Three spin-½ fermions in a triple well, in one dimension

Three spin-½ fermions (ħ = m = 1) move in the continuum on the whole line, in the potential v(x) = −6 exp(−(x + 2)²) − 6.5 exp(−x²) − 6 exp(−(x − 2)²). They have the softened dipolar repulsion w(r) = 1/(r² + 1)^(3/2). E is the lowest doublet, and E′ the lowest quartet.

Bounds, including those on v, orbital energies and Onsager's cost, are rounded outwards (lower ones down, upper ones up). Gaps come from the printed numbers.

Cutting the line at ±5 with Neumann conditions can only lower E, and v ≥ −0.001 outside. With one, two or three particles out there, their repulsion dropped and the rest bounded as below, the energy is at least −10.690 − 0.001 = −10.691, −5.580 − 2 × 0.001 = −5.582 or −3 × 0.001 = −0.003. So a lower bound for |x| < 5 holds on the whole line, up to −10.691.

Inside the cuts, orbitals 1 to 5 have energies of at least −5.580, −4.917, −4.636, −3.276, −2.261. Dropping w gives E ≥ −2 × 5.580 − 4.917 = −16.077.

Onsager: w is positive definite, so the three particles with countercharges 0.7, 1.2 and 0.7 at −2, 0 and 2 have energy ≥ 0, self-terms included. In place of their repulsion, v gains 0.7w(|x + 2|) + 1.2w(|x|) + 0.7w(|x − 2|), at a cost of ½(3 + 0.7² + 1.2² + 0.7²)w(0) + 1.68w(2) + 0.49w(4) ≤ 2.868. The new levels inside the cuts give E ≥ −2 × 4.580 − 4.181 − 2.868 = −16.209, worse than dropping w.

A preliminary trial state gives E ≤ −15.28. Bazley's inequality w ≥ P[P(w + c)⁻¹P]⁻¹P − c holds for any projection P and shift c > 0. If P keeps the orbital products with energy under the cutoff −15.28 + 3c, all others stay at or above −15.28, and a finite matrix gives the bound. Projected singly, the pairs in the orbitals (1,1,2), even or odd under exchange, would trade means for harmonic means:
pair | number | ⟨w⟩ | 1/⟨1/(w + 0.1)⟩ − 0.1
(1,1) even | 1 | 0.550 | 0.340
(1,2) odd | 1.5 | 0.230 − 0.090 ≈ 0.140 | 0.091
(1,2) even | 0.5 | 0.230 + 0.090 ≈ 0.320 | 0.175
First order is about −16.077 + 0.550 + 1.5 × 0.140 + 0.5 × 0.320 ≈ −15.157. The cutoff −14.98 keeps five doublets and gives −15.425. The best trial state's main configurations in the first eight orbitals have these uncertified weights.
orbitals | energy | in that matrix's lowest state | in the best trial state
(1,1,2) | −2 × 5.580 − 4.917 = −16.077 | 0.9145 | 0.8779
(1,2,3) | −5.580 − 4.917 − 4.636 = −15.133 | 0.0855 | 0.1073
(1,1,4) | −2 × 5.580 − 3.276 = −14.436 | left out | 0.0077
(2,3,3) | −4.917 − 2 × 4.636 = −14.189 | left out | 0.0054
(2,4,4) | −4.917 − 2 × 3.276 = −11.469 | left out | 0.0004
(2,2,4) | −2 × 4.917 − 3.276 = −13.110 | left out | 0.0003
(2,3,5) | −4.917 − 4.636 − 2.261 = −11.814 | left out | 0.0003
all others | – | under 0.0005 | 0.0007

Rayleigh–Ritz with walls at ±5 gives upper bounds, and gaps are relative to w's effect, 0.795.
c | cutoff | Neumann states | lower | upper | gap | time
0.1 | −14.98 | 5 | −15.43 | −15.24 | 24% | 50 ms
0.7 | −13.18 | 14 | −15.308 | −15.275 | 4.2% | 50 ms
1.5 | −10.78 | 43 | −15.2859 | −15.2803 | 0.70% | 50 ms
3 | −6.28 | 180 | −15.28234 | −15.28155 | 0.099% | 90 ms
7 | 5.72 | 1098 | −15.281799 | −15.281773 | 0.0033% | 1.3 s
At the fixed cutoff −6.28, c = 0.15 gives −15.28702, c = 1.5 gives −15.28294, c = 3 gives −15.28234 and c = 3.3 gives only the omitted states' −6.28 − 3 × 3.3 = −16.18. Altogether −15.281799 ≤ E ≤ −15.281773.

The same method encloses the other state.
state | bound without w (inside the cuts) | main orbitals and weight | lower | upper | minus E
lowest quartet | −15.133 | (1,2,3), 99% | −14.7866249 | −14.7866173 | [0.4951481, 0.4951817]

Other repulsions give:
w | E | E′ − E
0.1/(r² + 1)^(3/2) | [−15.98485, −15.98483] | [0.88898, 0.88901]
0.25/(r² + 1)^(3/2) | [−15.85312, −15.85309] | [0.81045, 0.81050]
0.5/(r² + 1)^(3/2) | [−15.64620, −15.64613] | [0.69061, 0.69070]
1.5/(r² + 1)^(3/2) | [−14.98067, −14.98055] | [0.35646, 0.35662]